Deep tunnelling of CD₃ in 4-methylthiazole

The CD₃ group of 4-methylthiazole (SMILES Cc1cscn1) turns about its C–C bond. In cm⁻¹, on 2π-periodic functions,

H = −2.88 d²/dφ² + V, V = 295(1 − cos 3φ)/2 − 5(1 − cos 6φ)/2.

V was fitted to MP2/def2-TZVP energies along a relaxed scan, and F = 2.88 comes from the reduced moment of inertia; the rounded numbers define H.

The ground state, of energy E₀, has period 2π/3. The lowest level whose state gains a phase exp(2πi/3) over that angle lies higher by δ. Bound δ without subtracting two energies. All claims are about this model, not about experiment.

Bounds on E₀, δ and the integrals M and R are rounded outwards (lower ones down, upper ones up), but the tabulated q± and ψ± to the nearest. Ratios, percentages and bounds on δ come from the printed numbers.

Put θ = 3φ, let ψ be the ground state, and write M = ∫ψ² dθ and R = ∫ψ⁻² dθ over one period. Write the other state as fψ, with f(θ + 2π) = exp(2πi/3)f(θ). Then δ = min 25.92∫ψ²|f′|²/∫ψ²|f|². Over any period f changes by √3|f|, so by Cauchy–Schwarz 3|f|² ≤ R∫ψ²|f′|², and δ ≥ 77.76/(MR). Since 4·5 < 295, V rises all the way from θ = 0 to π, and ψ falls. Now try f = 1 + (exp(2πi/3) − 1)t, with t(θ) = R⁻¹∫₀^θ ψ⁻². It has |f|² = 1 − 3t(1 − t), and ψ²t ≤ θ/R up to π, so ∫ψ²|f|² ≥ M − 3π²/R and δ ≤ 77.76/(MR − 3π²).

A rough E₀ is enough. With c = cos θ, exp(1.5c) has local energy 84.18 − 108.62c + 63.32c² ≥ 37.5, which is Barta's lower bound. The state cos^6(θ/2) has ⟨c⟩ = 6/7 and energy 25.92·6²/44 + 295/14 − 5·13/(7·8) ≈ 21.21 + 21.07 − 1.16. So 37.5 ≤ E₀ ≤ 41.2.

Start at the barrier top with ψ = 1, ψ′ = 0, and follow ψ″ = qψ, q = (V − E₀)/25.92, into the well. By Sturm's comparison a larger q makes ψ larger. On 6 steps of 30°, use q₊ = (max V − 37.5)/25.92 or q₋ = (min V − 41.2)/25.92, with values of ψ± at each step's end:

θ | V | q₋ | q₊ | ψ₋ | ψ₊
180° to 150° | 295.0 to 274.0 | 8.981 | 9.934 | 2.51 | 2.70
150° to 120° | 274.0 to 217.5 | 6.802 | 9.124 | 10.1 | 12.9
120° to 90° | 217.5 to 142.5 | 3.908 | 6.944 | 32.3 | 54.9
90° to 60° | 142.5 to 70.0 | 1.111 | 4.051 | 73.8 | 180
60° to 30° | 70.0 to 18.5 | −0.8753 | 1.254 | 114 | 419
30° to 0° | 18.5 to 0.0 | −1.590 | −0.7326 | held | 663

The first entries are cosh(2.997π/6) and cosh(3.152π/6). ψ₋ is held constant from the step on which it would turn down, since the true ψ keeps rising. Integrating exactly, M ≤ 2∫ψ₊² ≤ 431000 and R ≤ 2∫ψ₋⁻² ≤ 0.673, which already proves δ ≥ 0.000268 cm⁻¹. The table refines the steps, and its starred rows use 40.844 ≤ E₀ ≤ 40.845, from 9 plane waves and a Schur complement.

steps | M | R | δ | upper/lower | time
6 | [26600, 431000] | [0.635, 0.673] | [0.000268, 0.00462] | 17 | 1 ms
20 | [74500, 192000] | [0.637, 0.649] | [0.000624, 0.00164] | 2.6 | 2 ms
100 | [102000, 142000] | [0.6392, 0.6452] | [0.000848, 0.00120] | 1.42 | 7 ms
500 | [108000, 134000] | [0.6396, 0.6447] | [0.000900, 0.00113] | 1.26 | 40 ms
2500 | [110000, 132000] | [0.6397, 0.6446] | [0.000913, 0.00111] | 1.22 | 200 ms
2500* | [112100, 112810] | [0.644057, 0.644102] | [0.0010701, 0.0010775] | 1.0069 | 200 ms
20000* | [112407, 112500] | [0.6440761, 0.6440828] | [0.0010731, 0.0010745] | 1.0013 | 1.3 s

At 2500 steps the rough E₀ accounts for 97% of ln(upper/lower). In the end E₀ is known to 0.001 cm⁻¹ and δ to 1.4×10⁻⁶, or 0.13% of itself; subtraction would need both levels to 8 digits (uncertified, it gives 0.0010736). Half a tunnelling period of the CD₃ group in 4-methylthiazole is about 1.6×10⁻⁸ s. Mathieu's deep-well formula 155.52·√(2/π)·s^(3/4)·exp(−4√s), with s = 295/25.92 ≈ 11.3812 and the term −5(1 − cos 6φ)/2 ignored, gives 0.00106, or 0.988 times the lower bound.

Gaps and ratios use the printed bounds unless stated. Intermediate decimals and uncertified values are each rounded from full precision. The final bounds are the row with 20000 steps, and the worked staircase is the first row.